The spin of four strongly repelling electrons on a seven-site cluster with 14 bonds

The seven sites have one orbital each, and the 14 bonds are 1–2–…–7, 1–4, 1–7, 2–5, 2–6, 3–7, 4–6, 4–7 and 5–7. The Hamiltonian is H = −Σ tᵢⱼhᵢⱼ + U Σ nᵢ↑nᵢ↓, where hᵢⱼ = Σσ (c†ᵢσ cⱼσ + h.c.) hops along a bond. The hopping tᵢⱼ is 0.5 on 5–6, and 1 on the other bonds.

This finite Hubbard model holds four electrons, and E(S) is its lowest energy with total spin S. Which spin does the ground state have at large U, and from which U on can that be proved?

Each U that suffices for the proof is rounded up, as are bounds marked ≤. Ratios come from the printed numbers.

The one-electron levels are −3.96906, −0.34406, −0.23986, 0, 0.50000, 1 and 3.05298. The fully polarized state fills the lowest four, for an energy of −4.5530 at any U. Let T be the hopping, P project on states with no doubly occupied site, and Q = 1 − P. At U = ∞ only PTP is left.

S | multiplets in P | in Q | lowest of T | lowest of PTP
0 | 70 | 126 | −8.6262 | −5.6301
1 | 105 | 105 | −8.5220 | −5.5363
2 | 35 | 0 | −4.5530 | −4.5530

The singlet wins at U = ∞, and since that state feels no repulsion, its energy E* ≈ −5.6301 is an upper bound at every U. For another spin, let γ be the height of PTP above E*, and κ the depth of T below E*, so that Q(H − E*)Q ≥ U − κ. With B = QTP, the Schur complement shows that this spin lies above E* once U > κ + ‖B(PTP − E*)⁻¹B†‖, and more crudely once U > κ + ‖B‖²/γ. For S = 1 the crude value is about 2.8919 + 20.12/0.0938. Keeping all of QHQ gives the exact U at which the spin passes E*. Each value is rounded up and verified (0.03 s in all), and covers every larger U. S = 2 has no states in Q, and stays above E*.

S | κ | γ | ‖B‖² | U that suffices: crude | with the resolvent | with all of QHQ
1 | 2.8919 | 0.0938 | 20.12 | 218 | 154 | 147

So the ground state is a singlet for every U ≥ 147. The crude test asks for 1.48 times that, and the resolvent for 1.05 times. The singlet's own energy is lower at finite U, and an upper bound found at one U holds for all smaller U. Using it in place of E* extends the proof a step at a time.

from U | E(0) ≤ | first other spin to reach it | proved down to U
147 | −5.7173 | 1 | 74.9
74.9 | −5.7975 | 1 | 51
51 | −5.8707 | 1 | 39.2
39.2 | −5.9369 | 1 | 32.3
32.3 | −5.9955 | 1 | 27.8
27.8 | −6.0474 | 1 | 24.6
24.6 | −6.0942 | 1 | 22.3
22.3 | −6.1349 | 1 | 20.6

Together these prove S = 0 for all U ≥ 20.6, where we stop. Uncertified values of E(S) − E*, for the spins that depend on U, are:

U | S = 0 | S = 1
5 | −1.549 | −1.528
10 | −0.967 | −0.965
20 | −0.553 | −0.518
50 | −0.245 | −0.172
100 | −0.127 | −0.043
200 | −0.065 | 0.025
500 | −0.026 | 0.066

Other electron numbers N < 7 go the same way. Near ties at U = ∞ are left undecided.

N | E* | other S | κ | γ | ‖B‖² | U with the resolvent | with all of QHQ
2 | −6.5713 (S = 0) | 1 | −2.2582 | 2.2582 | 0.00 | 0 | 0
3 | −6.1823 (S = 1/2) | 3/2 | −1.6293 | 1.6293 | 0.00 | 0 | 0
5 | −4.969 (S = 1/2 or 3/2, within 0.01) | – | – | – | – | – | –
6 | −3.2388 (S = 2) | 0 | 5.8672 | 0.4322 | 28.21 | 46.4 | 39.1
6 | the same | 1 | 5.6273 | 0.1286 | 26.31 | 141 | 134
6 | the same | 3 | −0.1858 | 0.1858 | 0.00 | 0 | 0